The mixture A₁₀B₂ in a three-dimensional trap, with Gaussian forces

Ten bosons A of mass 1 and two bosons B of mass 2 move in ℝ³, each with p²/2m + ½mx² (ħ = ω = 1). A pair at distance r has V = 0 for AA, V = 0.4 exp(−r²) for AB and V = 0.2 exp(−r²) for BB. E is the ground-state energy.

Bounds, including those on the pairs' levels, are rounded outwards (lower ones down, upper ones up). The gap and percentages come from the printed numbers.

The total mass is 10 + 4 = 14. Post's identity makes H − 3/2 a sum of pair terms ½wp² + ½kr² + V, with k = mm′/14 and w = (m + m′)²/(14mm′). Bazley's projection certifies their levels.
pair | number | k | w | √(wk) | first order | level ≥
AA | 45 | 1/14 | 2/7 | 0.14286 | 0.2143 + 0 | 0.2142
AB | 20 | 1/7 | 9/28 | 0.21429 | 0.3214 + 0.1012 | 0.4068
BB | 1 | 2/7 | 2/7 | 0.2857 | 0.4286 + 0.0707 | 0.4953
So E ≥ 1.5 + 45 × 0.2142 + 20 × 0.4068 + 0.4953 = 19.7703.

The internal kinetic energy of A₁₀ and B₂ can be reshared, since any normalized mix of pᵢ − P/N, pⱼ − P′/N′ and two species' relative momentum is conjugate to r, with P and P′ their total momenta. A share s from N bosons of total mass M gives like pairs w = 4s/M, and n unlike pairs √w = Σ√(s(N − 1)²/Mn) + √((M + M′)²/14MM′n). A gives 0.81 (was 5/7) to AA and 0.19 (was 2/7) to AB; B gives 0.65 (was 5/7) to AB and 0.35 (was 2/7) to BB (0.30 s to optimize).
pair | w, rounded down | √(wk) | first order | level ≥
AA | 0.81 × 2/5 ≥ 0.32400 | 0.1521 | 0.2282 + 0 | 0.2281
AB | [√(0.19 × 81/200) + √(0.65 × 1/80) + √(7/400)]² ≥ 0.24982 | 0.1889 | 0.2834 + 0.1130 | 0.3768
BB | 0.35 × 1 ≥ 0.35000 | 0.3162 | 0.4743 + 0.0654 | 0.5363
Now E ≥ 1.5 + 45 × 0.2281 + 20 × 0.3768 + 0.5363 = 19.8368.

From above take exp(−½Σar²), with a = 0.072 for AA, 0.11 for AB and 0.26 for BB. A pair has ⟨r²⟩ = (3/2)R and ⟨exp(−r²)⟩ = (1 + R)^(−3/2), where R is its resistance in a network of conductances a. Modes within A have stiffness 10 × 0.072 + 2 × 0.11 = 0.94 and within B have stiffness 10 × 0.11 + 2 × 0.26 = 1.62. Energies are rounded up.
pair | R | (3/4)a(1/m + 1/m′) | (3/4)kR | ⟨V⟩ | all such pairs
AA | 2/0.94 ≈ 2.1277 | 0.10800 | 0.11399 | 0 | 9.98955
AB | (9/10)/0.94 + (1/2)/1.62 + 1/2.200 ≈ 1.72063 | 0.12375 | 0.18436 | 0.08914 | 7.94500
BB | 2/1.62 ≈ 1.2346 | 0.19500 | 0.26456 | 0.05988 | 0.51944
With the centre of mass, E ≤ 19.9540.

So 19.8368 ≤ E ≤ 19.9540. The gap 0.1172 is 6.4% of the trial state's Σ|⟨V⟩| = 1.84, and resharing closed 36% of Post's. Gaussians of the unrounded widths overshoot the reshared levels by totals of 0.0045 for AA, 0.1118 for AB and 0.0008 for BB, leaving 0.0001 for the trial state's extra kinetic energy and rounding.

Changing only AB gives:
V for AB | A's share to AB | Post | reshared | upper
−0.4 exp(−r²) | 0.4 | 15.686 | 15.853 | 15.920
0.2 exp(−r²) | 0.23 | 18.992 | 19.012 | 19.045
0.8 exp(−r²) | 0.17 | 20.966 | 21.090 | 21.589